O(4) quantum rotors on the stacked honeycomb lattice

Each site of the infinite stacked honeycomb lattice (honeycomb layers directly above one another) has a unit vector n with 4 components, whose squared angular momentum L² has levels l(l + 2). A site has 3 in-plane bonds and 2 interlayer bonds.
H = ½ Σ L_i² − ½ Σ_in-plane n_i·n_j − ½ Σ_interlayer n_i·n_j.
Bound the ground-state energy per site, e.

Bounds are rounded outwards (lower ones down, upper ones up). Gaps come from the printed bounds.

Write the coupling as −(5/4)n·γn, where the matrix γ has 0.2 on in-plane bonds and 0.2 on interlayer bonds. Then −1 ≤ γ ≤ 1, and dropping L² gives e ≥ −5/4. Next give each bond the share |γ_ij| of its ends' kinetic energy. Its ground state is rotation invariant, and there it is |γ_ij| times the pendulum L² − (5/2) cos θ, with cos θ = n_i·n_j, which is tridiagonal on the zonal harmonics C_l, since cos θ C_l = ((l + 2)C_(l+1) + l C_(l−1))/(2l + 2). Its off-diagonal entries are negative, so putting any positive numbers in place of the C_l bounds it by the least ratio of a row's value to its C_l. Successive ratios C_l/C_(l−1) = 0.19, 0.0997, 0.0674, 1, 1, … give at least −0.4767. The shares add up to ½ per site, so e ≥ −0.239.

Completing a square gives L_i² ≥ div F_i − F_i² for any tangent field F_i. For a matrix B = b(γ), let F_i be the part of (Bn)_i tangent to the sphere, and s = n_i·(Bn)_i. Then L_i² ≥ 3(B_ii − s) + s² − (Bn)_i², and s² − 3s ≥ −9/4. What is left of H is a quadratic form in unit vectors, which its extreme eigenvalue bounds, so
e ≥ (3/2) tr b − 9/8 − ½ max(b² + (5/2)γ),
with the trace taken per site and the maximum over −1 ≤ γ ≤ 1. Closed walks, with steps u = 0.2 and v = 0.2, give tr γ² = 3u² + 2v² = 0.2, tr γ⁴ = 15u⁴ + 36u²v² + 6v⁴ = 0.0912 and tr γ⁶ = 93u⁶ + 450u⁴v² + 270u²v⁴ + 20v⁶ = 0.053312, while tr γ = tr γ³ = tr γ⁵ = 0.
b = 1.778 − 0.703γ has tr b = 1.778 and b² + (5/2)γ = 3.161284 + 0.000132γ + 0.494209γ² ≤ 3.6557, so e ≥ −0.286.
b = 1.742 − 0.76γ − 0.24γ² has tr b = 1.694 and b² + (5/2)γ = 3.034564 − 0.14784γ − 0.25856γ² + 0.3648γ³ + 0.0576γ⁴ ≤ 3.051, so e ≥ −0.110.
b = 1.706 − 0.733γ − 0.223γ² − 0.11γ³ has tr b = 1.6614 and b² + (5/2)γ = 2.910436 − 0.000996γ − 0.223587γ² − 0.048402γ³ + 0.210989γ⁴ + 0.04906γ⁵ + 0.0121γ⁶ ≤ 2.9105, so e ≥ −0.089.
The spherical model's b = √(2.714 − (5/2)γ) has tr b ≥ 1.6063 by Gauss quadrature, so e ≥ −0.073.

From above, independent rotors with |ψ|² = exp(κ cos θ) have ⟨cos θ⟩ = m(κ) = I₂(κ)/I₁(κ) and energy (3/8)κm − (5/4)m². No κ that was tried goes below 0. Let h = (5/2)γn. The Jastrow state |ψ|² = exp(½β Σ n·h) has, by parts, the energy ((3/8)β − ½)⟨n·h⟩. Take β = 0.61. Given the neighbours, n·h has the mean |h|m(β|h|). As m(x)/x falls, |h| ≤ 5/2, and ⟨h²⟩ ≥ 5/4 by Griffiths' inequality, ⟨n·h⟩ ≥ ½m(1.525) ≥ 0.1744, and e ≤ −0.047. If |ψ|² is the distribution of the directions of correlated Gaussian vectors, the bound is only −0.041.

The table collects the lower bounds, by the degree of b. Gaps to −0.047 are relative to the best trial state's |e|, 0.047.
method | e ≥ | gap | seconds
single bonds | −0.239 | 409% | –
degree 1 | −0.286 | 509% | 0.006
degree 2 | −0.110 | 134% | 0.008
degree 3 | −0.089 | 89% | 0.01
degree 5 | −0.076 | 62% | 0.01
degree 8 | −0.073 | 55% | 0.03
square root | −0.073 | 55% | 0.1
So −0.073 ≤ e ≤ −0.047. Second-order perturbation theory gives −(3/2 × 1/4 + 1/4)/12 ≈ −0.052, which isn't excluded. Spin waves give −5/4 + 3/2 × 1.532 ≈ 1.05, above a trial state.

With the coupling scaled, and the better lower bound's gap relative to the size of the upper bound:
factor | e ≥ (bonds) | e ≥ (square root) | e ≤ | state | gap
1/8 | −0.004065 | −0.001088 | −0.000812 | Jastrow | 34%
1/4 | −0.01619 | −0.00436 | −0.00323 | Jastrow | 35%
1/2 | −0.0638 | −0.0176 | −0.0126 | Jastrow | 40%
2 | −0.799 | −0.375 | −0.181 | Gaussian | 107%
4 | −2.317 | −1.529 | −1.238 | product | 24%
16 | −13.96 | −11.94 | −11.46 | product | 4.2%